He⁺ in a hard sphere with a rhombic field and a magnetic field

In atomic units and without spin, H = ½(p + A)² − 2/r + 0.4(x² − y²), with A = 0.2(−y, x, 0), in the continuum ball r < 3, with ψ = 0 at its wall. Enclose E, the lowest level with L_z ≡ 0 mod 2 and even parity in z. Levels are counted within that sector.

Bounds are rounded outwards (lower ones and floors down, upper ones up). Gaps come from the printed numbers.

Split off U = 0.4(x² − y²) + 0.02(x² + y²), which is at least −3.6 in the ball. The rest, including 0.2L_z, separates, and local energies bound its first levels:
level | orbital (m) | at least | with U = −3.6
1 | 1s | −1.998 | −5.598
2 | 2s | 0.050 | −3.550
3 | 3d (−2) | 0.321 | −3.279
4 | 3d (0) | 0.721 | −2.879
5 | 3d (2) | 1.121 | −2.479
6 | 5g (−4) | 1.950 | −1.650
7 | 5g (−2) | 2.350 | −1.250
8 | 3s | 2.526 | −1.074
9 | 5g (0) | 2.750 | −0.850
10 | 4d (−2) | 2.808 | −0.792
11 | 5g (2) | 3.150 | −0.450

Try f = (3 − r)Y(0, 0), where Y(ℓ, m) are normalized spherical harmonics with Condon–Shortley signs.
  (x² − y²)Y(0, 0) = r²[(√30/15)Y(2, 2) + (√30/15)Y(2, −2)], and ⟨r²⟩ = 18/7.
  (x² + y²)Y(0, 0) = r²[(2/3)Y(0, 0) − (2√5/15)Y(2, 0)], and ⟨r²⟩ = 18/7.
With ⟨½p²⟩ = 5/9 and ⟨1/r⟩ = 5/6, E ≤ 5/9 − 5/3 + 6/175 ≤ −1.076, and the variance is 1.806. Temple's bound E ≥ ⟨H⟩ − variance/(ρ − ⟨H⟩) needs a floor ρ under level 2 but above ⟨H⟩, and −3.550 is too low.

To raise it, replace U by sU − 3.6(1 − s), so that every level rises with s. A floor ρ for one level then stays valid at larger s. There, each negative root of (H − ρ)v = μ(H − ρ)²v in a basis gives a floor ρ + 1/μ for one of the levels below (Lehmann). With 280 polynomials, and each s chosen beforehand from their Ritz values:
s | floor used | new floors, from level 1 | seconds, given the matrices
0.05 | −0.450 for level 11 | −5.417, −3.370, −3.095, −2.698, −2.295, −1.467, −1.069, −0.894, −0.668, −0.608 | 0.03
0.1 | −0.668 for level 9 | −5.237, −3.196, −2.910, −2.517, −2.110, −1.287, −0.890, −0.719 | 0.02
0.2 | −0.890 for level 7 | −4.876, −2.863, −2.539, −2.157, −1.737, −0.934 | 0.03
0.4 | −0.934 for level 6 | −4.157, −2.240, −1.799, −1.446, −0.977 | 0.03
0.5 | −0.977 for level 5 | −3.797, −1.945, −1.434, −1.097 | 0.03
0.55 | −1.097 for level 4 | −3.618, −1.800, −1.253 | 0.03
0.7 | −1.253 for level 3 | −3.080, −1.377 | 0.03
With ρ = −1.377 as the floor for level 2, the single function f still gives nothing. Four orthogonal functions, each normalized, do better:
function | row of H | row of H² | coefficient
(3 − r)Y(0, 0) | −1.077, 0.905, 0.454, 0.454 | 2.966, −1.482, 0.555, 0.192 | 10
(3 − r)(r − 3/2)Y(0, 0) | 0.905, 0.040, 0.480, 0.480 | −1.482, 5.471, 1.886, 1.502 | −4
r²(3 − r)Y(2, 2) | 0.454, 0.480, 1.479, 0 | 0.555, 1.886, 5.629, 0.725 | −1
r²(3 − r)Y(2, −2) | 0.454, 0.480, 0, 0.679 | 0.192, 1.502, 0.725, 3.904 | −1
That mixture has ⟨H⟩ ≈ −187.782/118 ≈ −1.591, ⟨H²⟩ ≈ 525.843/118 ≈ 4.456 and variance 1.92, so −10.6 ≤ E ≤ −1.5.

Lehmann's lower bound is Temple's for the best mixture. Here it and Ritz's upper bound use polynomials in r, x, y and z that vanish at the wall, and Δ ≈ 1.44 is the distance to level 2.
degree | functions | Lehmann from −1.377 | Ritz | gap/Δ | seconds, given the matrices
1 | 1 | no bound | −1.076 | – | 0.003
2 | 2 | −13 | −1 | 8.3 | 0.003
3 | 6 | −4.9 | −1.8 | 2.2 | 0.004
4 | 10 | −2.80 | −1.98 | 0.57 | 0.004
5 | 19 | −2.11 | −2.00 | 0.076 | 0.004
7 | 44 | −2.00842 | −2.00778 | 4.4e-4 | 0.006
9 | 85 | −2.0078049 | −2.0077990 | 4.1e-6 | 0.009
11 | 146 | −2.007799290 | −2.007799209 | 5.6e-8 | 0.02
The first floor, −3.550, is below E itself.

The best function has ⟨x² − y²⟩ ≈ −0.118 (f has 0) and ⟨x² + y²⟩ ≈ 0.539 (f has 1.71), and its largest weights are 0.9908 on Y(0, 0), 0.0057 on Y(2, −2), 0.0031 on Y(2, 2), 1.9e-4 on Y(2, 0) and 1.6e-4 on Y(4, −4) (uncertified).

Scaling the applied fields:
factor | steps in s | level 2's floor before | after | lower | upper
0.1 | 1 | −0.310 | 0.043 | −1.99720 | −1.99719
0.3 | 1 | −1.030 | −0.013 | −1.99789 | −1.99788
0.7 | 6 | −2.470 | −0.377 | −2.00174 | −2.00172
1 | 7 | −3.550 | −1.377 | −2.00780 | −2.00779
At factor 1.3 no bound was found.